Forces and potentials from energy bounds for ¹A′ and ³A′ in LiH₂³⁺ (isosceles triangle with apex angle 90°, R = 0.8 bohr)

Two electrons move in the continuum around fixed nuclei: Li and H(2) are each a distance R from H(1), at an angle of 90°, where R = 0.8. In atomic units Ĥ = h₁ + h₂ + 1/r₁₂, with h = −∇²/2 − 3/r_Li − 1/r_H(1) − 1/r_H(2). Energies omit the nuclear repulsion, 1/0.8 + 3/0.8 + 3/1.1314 ≈ 7.652. The point group is Cs, with Li at (0.36, 0, 0), H(1) at (−0.36, −0.36, 0) and H(2) at (−0.72, 0.36, 0). In each of the sectors ¹A′ (totally symmetric) and ³A′, the levels are E₀ ≤ E₁ ≤ …, with each multiplet counted once. What does an enclosure of E₀ prove about the exact state?

Bounds are rounded outwards (lower ones and ρ down, upper ones up), and the factor 2λ + 2c − s is rounded up. Relative widths come from the printed numbers.

Certified lower bounds on the levels of h include −6.714 (1a′), −3.503 (2a′), −2.728 (3a′) and −2.197 (4a′). Their sums bound the levels of Ĥ, as the repulsion is positive. Bazley's projection, 1/r₁₂ ≥ (Q r₁₂ Q)⁻¹ with Q spanned by the pairs of 42 orbitals, restores part of it:

sector | some low configurations without repulsion | Bazley's E₀ ≥ | Bazley's E₁ ≥
¹A′ | (1a′)² −13.428, 1a′ 2a′ −10.217, 1a′ 3a′ −9.442 | −11.815 | −9.127
³A′ | 1a′ 2a′ −10.217, 1a′ 3a′ −9.442, 1a′ 4a′ −8.911 | −9.369 | −8.642

A normalized ψ of K correlated Gaussians has λ = ⟨Ĥ⟩ and r = (Ĥ − λ)ψ. Even with half its kinetic energy, h is certified to stay above −11.5. So with T the electrons' kinetic energy and any s > 0, Ĥ + c ≥ (T + s)/2 for c = 23 + s/2. Given ρ ≤ E₁ and μ ≥ ⟨r|(Ĥ + c)⁻¹|r⟩, the weighted Temple inequality bounds λ − E₀ by ε = μ(ρ + c)/(ρ − λ). Where Bazley's bound on E₀ is closer, ε is the distance to that. The part χ of ψ orthogonal to the exact state lies above ρ and has ⟨χ|Ĥ − E₀|χ⟩ ≤ ε, so ‖χ‖² ≤ b = ε/(ρ − λ) and ⟨χ|T|χ⟩ ≤ τ = 2ε + (2λ + 2c − s)b. By hydrogen's inequality ⟨χ|1/r|χ⟩ ≤ ‖χ‖‖∇χ‖, its 1/r₁₂ is at most √(bτ), and its Σ1/r over both electrons twice that. For an operator A ≥ 0, √⟨A⟩ obeys the triangle inequality, so the exact mean lies between the two values (√⟨ψ|A|ψ⟩ ± √⟨χ|A|χ⟩)², once the larger is divided by 1 − b. Each step is rounded outwards, with μ covering the rounding of λ, and each ± has one more unit in its last digit for the rounding of the root before it.

¹A′ has ρ = −9.127, s = 5 and c = 25.5. Some smaller bases give:

K | λ | μ | ε | b | τ | √(T in ψ) ± √τ | exact T
32 | −11.7039 | 0.00253 | 0.0161 | 0.00625 | 0.174 | 2.732 ± 0.419 | [5.3, 10.0]
64 | −11.70481 | 0.000309 | 0.00197 | 0.000765 | 0.0213 | 2.732 ± 0.147 | [6.6, 8.3]
128 | −11.704915 | 3.12×10⁻⁵ | 0.000199 | 7.72×10⁻⁵ | 0.00215 | 2.7323 ± 0.0465 | [7.21, 7.73]

At K = 256 (24 s), λ = −11.7049248 and μ = 4.23×10⁻⁶. Rounding up, ε = 0.0000269, b = 0.0000269/2.5779248 = 1.05×10⁻⁵, τ = 2·0.0000269 + 22.60·1.05×10⁻⁵ = 0.000292 and √(bτ) = 5.54×10⁻⁵.

A | mean in ψ | its root ± √(bound in χ) | exact mean | relative width
T | 7.46567 | 2.7323 ± 0.0172 | [7.37, 7.56] | 2.5%
1/r₁₂ | 1.580631 | 1.25723 ± 0.00746 | [1.561, 1.600] | 2.5%
Σ1/r_Li | 5.31905 | 2.3063 ± 0.0107 | [5.269, 5.369] | 1.9%
Σ1/r_H(1) | 2.79388 | 1.6715 ± 0.0107 | [2.758, 2.830] | 2.6%
Σ1/r_H(2) | 2.00019 | 1.4143 ± 0.0107 | [1.970, 2.031] | 3.0%

³A′ has ρ = −8.642, s = 5 and c = 25.5. Some smaller bases give:

K | λ | μ | ε | b | τ | √(T in ψ) ± √τ | exact T
32 | −9.350 | 0.00653 | 0.019 | 0.0269 | 0.773 | 2.657 ± 0.881 | [3.1, 12.9]
64 | −9.3528 | 0.000860 | 0.0162 | 0.0228 | 0.655 | 2.657 ± 0.811 | [3.4, 12.4]
128 | −9.35318 | 0.000117 | 0.00278 | 0.00391 | 0.113 | 2.657 ± 0.338 | [5.3, 9.1]

At K = 256 (26 s), λ = −9.353218 and μ = 1.59×10⁻⁵. Rounding up, ε = 0.000377, b = 0.000377/0.711218 = 0.000531, τ = 2·0.000377 + 27.30·0.000531 = 0.0153 and √(bτ) = 0.00286.

A | mean in ψ | its root ± √(bound in χ) | exact mean | relative width
T | 7.0596 | 2.657 ± 0.125 | [6.4, 7.8] | 20%
1/r₁₂ | 0.82555 | 0.9086 ± 0.0536 | [0.73, 0.93] | 24%
Σ1/r_Li | 4.04807 | 2.0120 ± 0.0758 | [3.74, 4.37] | 16%
Σ1/r_H(1) | 2.68466 | 1.6385 ± 0.0758 | [2.44, 2.95] | 19%
Σ1/r_H(2) | 2.40947 | 1.5522 ± 0.0758 | [2.17, 2.66] | 20%

The total energy E is E₀ ∈ [λ − ε, λ] plus the centres' own [7.6516, 7.6517]. The virial theorem gives the force on a uniform stretch, −R dE/dR = E + ⟨T⟩:

state | E | E + ⟨T⟩ | dE/dR | the frame tends to
¹A′ | [−4.0534, −4.0532] | [3.3166, 3.5068] | [−4.39, −4.14] | expand
³A′ | [−1.7020, −1.7015] | [4.6980, 6.0985] | [−7.7, −5.8] | expand

The exact means are ordered (with overlapping ones in braces) as follows.
T: {³A′, ¹A′}
1/r₁₂: ³A′ < ¹A′
Σ1/r_Li: ³A′ < ¹A′
Σ1/r_H(1): {³A′, ¹A′}
Σ1/r_H(2): ¹A′ < ³A′